Boundary terms in a cluster bound for the Hubbard model on the two-leg ladder with flux π at n = 1

Spin-½ electrons move on an infinite one-dimensional lattice with sites A and B in each cell. Each cell's bonds, with the far end's cell offset in brackets, are of two types:
  α: A–A(1), with t = 1; B–B(1), with t = −1
  β (rungs): A–B, with t = 0.7
Each site has three bonds.

  H = −Σ_bonds t T_ij + Σ_sites (U/2) q_i²,

with T_ij = Σ_σ (c†_iσ c_jσ + h.c.) and q_i = n_i − 1. Here U = 1. There is n = 1 electron per site, and e is the ground-state energy per site.

Take the cluster A0 B0 A1 B1 A2, with sites numbered 1 to 5 in that order. Sites are named by position, so B1 is site B of cell 1. Which equalities between the means of equivalent operators raise its lower bound on e most, starting from equal weights?

Bounds are rounded outwards (lower ones down, upper ones up). Gaps and percentages come from the printed numbers.

Averaging a ground state over the lattice's symmetries keeps its energy and gives equivalent terms equal means. All sites are equivalent. Symmetries may change signs of c, so within a type a hopping on a bond of opposite t counts with a minus sign. So if a cluster operator h has the same total coefficient, for each type of term, as one cell of H, then 2e = ⟨h⟩, which is at least the lowest level λ of h over all sectors of particle number and Sᶻ. Particle–hole symmetry makes a chemical potential unnecessary. A cluster's means refer to the lowest state of h, or to a mixture if there are several. The cluster has the bonds α 13 24 35, β 12 34. Equal weights give
  h = −(2/3)(T_13 + T_35) + (2/3) T_24 − 0.35(T_12 + T_34) + 0.2(q_1² + q_2² + q_3² + q_4² + q_5²),
and e ≥ −1.5431. The largest sector has 100 states. Some of the means that should agree are (uncertified)
  q_1² 0.393, q_2² 0.444, q_3² 0.463, q_4² 0.439, q_5² 0.292;
  T_13 1.348, −T_24 1.769, T_35 1.281;
  T_12 0.897, T_34 0.703.

Upper bounds come from trial states. Uncorrelated sites, filled at random so as to minimize just the on-site terms, have energy 0. A Hartree–Fock state with no appreciable local spins and about equal densities on all sites gives e ≤ −1.2502. Matrix-product states of bond dimension 16, 40 and 100 give e ≤ −1.2321, −1.2604 and −1.2636. A gap is the distance from a lower bound to −1.2636, relative to the energy 1.2636 gained over the uncorrelated sites.

If operators F and G are equivalent in the lattice, a multiple of F − G may be added to h, and the best one forces ⟨F⟩ = ⟨G⟩. The sign changes can also make a mean vanish. Such operators are left out here, although forcing them to zero may gain more than any of these relations. We write S_i for the spin at i, X_ij = Σ_σ (c†_iσ c_jσ + h.c.)(n_i,−σ − ½) and Y_ij = Σ_σ (c†_iσ c_jσ + h.c.)(n_i,−σ − n_j,−σ)². For the five types of operator whose means disagree most, among simple ones on up to three orbitals, imposing just the most violated relation gives
  −Y_24 − Y_35, with mean 0.642: e ≥ −1.5094;
  −T_24 − T_35, with mean 0.488: e ≥ −1.5082;
  q_3² T_12 − q_5² T_34, with mean 0.290: e ≥ −1.5193;
  −q_4² T_35 − q_3² T_24, with mean 0.263: e ≥ −1.5260;
  T_12 − T_34, with mean 0.194: e ≥ −1.5343.
Each step below makes such trials and keeps the best, reoptimizing all coefficients. An arrow is a translation, and ~ another symmetry.
step | F | G | their sites | ⟨F⟩, ⟨G⟩ before | both after | lower bound | its rise as a share of the starting gap
1 | −T_24 | T_35 | B0 B1 ~ A1 A2 | 1.769, 1.281 | 1.561 | −1.5082 | 12%
2 | T_12 | T_34 | A0 B0 → A1 B1 | 1.183, 0.650 | 0.780 | −1.4620 | 17%
3 | −Y_24 | Y_13 | B0 B1 ~ A0 A1 | 1.434, 0.575 | 0.918 | −1.3951 | 24%
4 | q_3² | q_5² | A1 → A2 | 0.474, 0.293 | 0.463 | −1.3832 | 4.3%
5 | q_5² T_34 | q_1² T_34 | A2 A1 B1 ~ A0 A1 B1 | 0.485, 0.249 | 0.332 | −1.3732 | 3.6%
6 | −q_2² T_13 | q_3² T_24 | B0 A0 A1 ~ A1 B0 B1 | −0.393, −0.583 | −0.569 | −1.3665 | 2.4%
7 | −T_24 | T_13 | B0 B1 ~ A0 A1 | 1.320, 1.202 | 1.264 | −1.3614 | 1.8%
8 | −q_4² T_35 | q_3² T_24 | B1 A1 A2 ~ A1 B0 B1 | −0.344, −0.544 | −0.518 | −1.3522 | 3.3%
9 | S_3·S_5 | S_2·S_4 | A1 A2 ~ B0 B1 | −0.170, −0.266 | −0.170 | −1.3508 | 0.5%
10 | X_54 | −X_41 | A2 B1 ~ B1 A0 | 0.083, −0.045 | −0.034 | −1.3504 | 0.1%
11 | −X_23 | X_14 | B0 A1 ~ A0 B1 | 0.021, −0.060 | 0.015 | −1.3500 | 0.1%
12 | q_5² T_13 | q_1² T_35 | A2 A0 A1 ~ A0 A1 A2 | 0.500, 0.397 | 0.474 | −1.3483 | 0.6%

Steps 3, 5, 6, 8, 9, 10, 11 and 12 bring in operators that h did not contain. Rounded to three decimals, the final certificate adds to h
  0.254(−T_24 − T_35) + 0.348(T_12 − T_34) − 0.001(−Y_24 − Y_13) + 0.396(q_3² − q_5²) + 0.094(q_5² T_34 − q_1² T_34) + 0.151(−q_2² T_13 − q_3² T_24) + 0.296(−T_24 − T_13) + 0.099(−q_4² T_35 − q_3² T_24) + 0.019(S_3·S_5 − S_2·S_4) + 0.051(X_54 + X_41) + 0.049(−X_23 − X_14) + 0.056(q_5² T_13 − q_1² T_35).
With 0, 1, 2, … electrons the lowest levels are about 1.00, −1.01, −2.678, −2.694, −2.696, −2.697, −2.696, −2.694, −2.678, −1.01, 1.00. The proved minimum gives e ≥ −2.6972/2 = −1.3486. A separate certificate, not shown, has less rounded coefficients, and its own minimum over all particle numbers gives −1.3483.

Optimizing the weights of H's terms imposes 7 relations and gives −1.3477. Whole families, with P_ij = c†_i↑ c†_i↓ c_j↓ c_j↑ + h.c., S_ij = ½ c†_i σ c_j + h.c. (σ being the Pauli matrices) and R_kij = c†_k↑ c†_k↓ (c_i↓ c_j↑ + c_j↓ c_i↑) + h.c., add to that:
family | more relations | lower bound | share of that gap closed
+ S_k·S_ij | 6 | −1.3455 | 2.6%
+ X_ij | 6 | −1.3458 | 2.3%
+ R_kij | 6 | −1.3459 | 2.1%
+ q_k² T_ij | 11 | −1.3462 | 1.8%
+ q_k T_ij | 6 | −1.3464 | 1.5%
+ q_k² S_i·S_j | 17 | −1.3473 | 0.5%
+ the families on up to two orbitals together | 29 | −1.3457 | 2.4%
+ the families on up to three orbitals together | 75 | −1.3436 | 4.9%
The single families' largest mismatches at the optimized weights are S_1·S_23 −0.206 against −S_2·S_14 −0.300; X_14 0.047 against −X_41 −0.090; R_123 0.274 against −R_214 0.190; q_4² T_12 0.433 against q_1² T_34 0.340; −q_5 T_23 −0.00004 against q_2 T_45 −0.144; q_4² S_1·S_3 −0.056 against q_3² S_2·S_4 −0.102.
The families q_i q_j, S_i·S_j, P_ij, Y_ij and q_i² q_j², with 23 relations in all, gain next to nothing alone and have no row. The last row took 4 s from a warm start, and the twelve chosen relations reach 98% of its gain over their starting point.

The gap 0.0800 of the best bound splits among the terms of H by the difference of their uncertified means (each T as on the first bond of its type):
term | coefficient per site | mean in the bound | in the best trial state | part of the gap
q_i² | 0.5 | 0.438 | 0.445 | 0.004
T_ij on α bonds | −1 | 1.259 | 1.115 | 0.144
T_ij on β bonds | −0.35 | 0.866 | 1.061 | −0.068

Result: −1.3436 ≤ e ≤ −1.2636, a gap of 6.3%. The lower bound comes from adding the families on up to three orbitals together, by a separate certificate that is not shown. The best mean-field energy found, −1.2502, is too high by 0.0134 to 0.0934.